10 + 5 unequal charges on the sphere S³ with the Riesz repulsion 1/r²

15 classical particles lie on the unit sphere in ℝ⁴: 10 of kind A with charge q = 1 and 5 of kind B with charge q = 3. A pair at chord distance r has the energy qq′ times 1/r². Enclose the lowest total energy E₀.

Bounds are rounded outwards (lower ones down, upper ones up). Unless stated otherwise, gaps come from the printed bounds, and shares of the gap are rounded so that they add up.

With t = x·y = 1 − r²/2, two unit charges have f(t) = 1/(2 − 2t). The zonal polynomials of S³ are P₁ = t, P₂ = (4t² − 1)/3, P₃ = 2t³ − t, P₄ = (16t⁴ − 12t² + 1)/5, … By the addition theorem, Σ_ij z_i z_j P_k(t_ij) ≥ 0 for any weights z.

First take z = q. Then any h = Σ c_k P_k ≤ f with c₁, c₂, … ≥ 0 gives E₀ ≥ [625c₀ − 55h(1)]/2, as Σq = 25 and Σq² = 55. That is the Delsarte–Yudin problem for M = 125/11 ≈ 11.364 equal particles. If their low multipoles vanished, a particle's partners would have Σ t^j = M⟨t^j⟩ − 1, with the uniform average ⟨t^j⟩, that is −1, 1.8409, −1, 0.4205, … The best h of degree m touches f at the nodes t of their Gauss or Radau rule, with weights w, and proves 27.5 Σ w f. The table uses the unrounded t and w.
m | t (w) | f(t) | lower bound
1 | −0.096 (10.36) | 0.4560 | 129.9
2 | −1 (1.77), 0.090 (8.59) | 0.2500, 0.5493 | 141.97
3 | −0.669 (3.52), 0.198 (6.85) | 0.2996, 0.6231 | 146.29

A single h touches f at the same t for all pairs, whatever their charges. Instead give pairs of the kinds a and b their own h_ab = c_ab + Σ G_k[a, b] P_k ≤ f. If the matrices G_k are positive semidefinite, each multipole term T_k = ½ Σ_ij q_i q_j G_k[a_i, a_j] P_k(t_ij) is nonnegative, and E is a constant plus Σ_pairs qq′(f − h_ab) + Σ T_k. A certificate of degree 4, checked in interval arithmetic, is
h_AA = 0.6932 + 0.8755 P₁ + 0.7114 P₂ + 0.4178 P₃ + 0.1386 P₄
h_AB = 0.64321 + 0.7095 P₁ + 0.4615 P₂ + 0.1802 P₃ + 0.0137 P₄
h_BB = 0.5995 + 0.575 P₁ + 0.2994 P₂ + 0.0778 P₃ + 0.0014 P₄
The G_k pass an exact positivity test, with determinants 2.2×10⁻⁵, 1.1×10⁻⁵, 3.3×10⁻⁵, 6.4×10⁻⁶. The constant is qq′c_ab for each pair, less ½q² Σ_k G_k[a, a] for each particle:
E₀ ≥ 45 × 0.6932 + 150 × 0.64321 + 90 × 0.5995 − 5 × 2.1433 − 22.5 × 0.9536 = 149.458.

Semidefinite programs give the best certificates. The middle columns are the dual optimum's nearest shell with at least 0.05 partners, as t (partners), and are uncertified.
degree | A around A | A around B | B around B | lower bound | seconds
1 | 0.003 (9) | −0.081 (10) | −0.171 (4) | 130.4 | 0.06
2 | 0.247 (7.99) | 0.114 (7.6) | −0.041 (3.76) | 143.06 | 0.07
4 | 0.467 (4.39) | 0.253 (6.35) | −0.014 (3.23) | 149.465 | 0.1
5 | 0.458 (3.86) | 0.26 (6.87) | 0.011 (2.66) | 149.596 | 0.1
9 | 0.458 (3.86) | 0.26 (6.87) | 0.011 (2.66) | 149.596 | 0.3
16 | 0.458 (3.86) | 0.26 (6.87) | 0.011 (2.66) | 149.596 | 0.5

The best of 800 numerical descents has its nearest pairs in these ranges (up to four in a row).
pairs | t (partners) | energy of all such pairs
A around A | 0.54 to 0.37 (3.8), 0.02 (0.4), −0.07 (0.8), −0.15 (0.2) | 27.329
A around B | 0.35 to 0.2 (6.2), −0.16 (0.2), −0.3 to −0.32 (0.8), −0.47 (0.4) | 82.690
B around B | 0.06 to 0.01 (2.8), −0.72 to −0.76 (1.2) | 40.013
So 149.596 ≤ E₀ ≤ 150.032. Relative to the correlation energy (the 135.0 saved over random positions), the gap is 2.8% with a single h of degree 3, and with matrices 15% at degree 1, 5.2% at 2, 0.42% at 4, 0.32% at 5, 0.32% at 9 and 0.32% at 16.

From unrounded values, the last gap comes from f − h on AB pairs (38%), T₅ (22%), f − h on AA pairs (19%), T₄ (14%) and other terms, each no larger (7% in all). In the degree-16 certificate, the top eigenvectors of G₁, G₂, …, times the charges, weight a B 2.39, 1.87, 1.2, 0.26, −1.1 times as much as an A, against the charge ratio 3.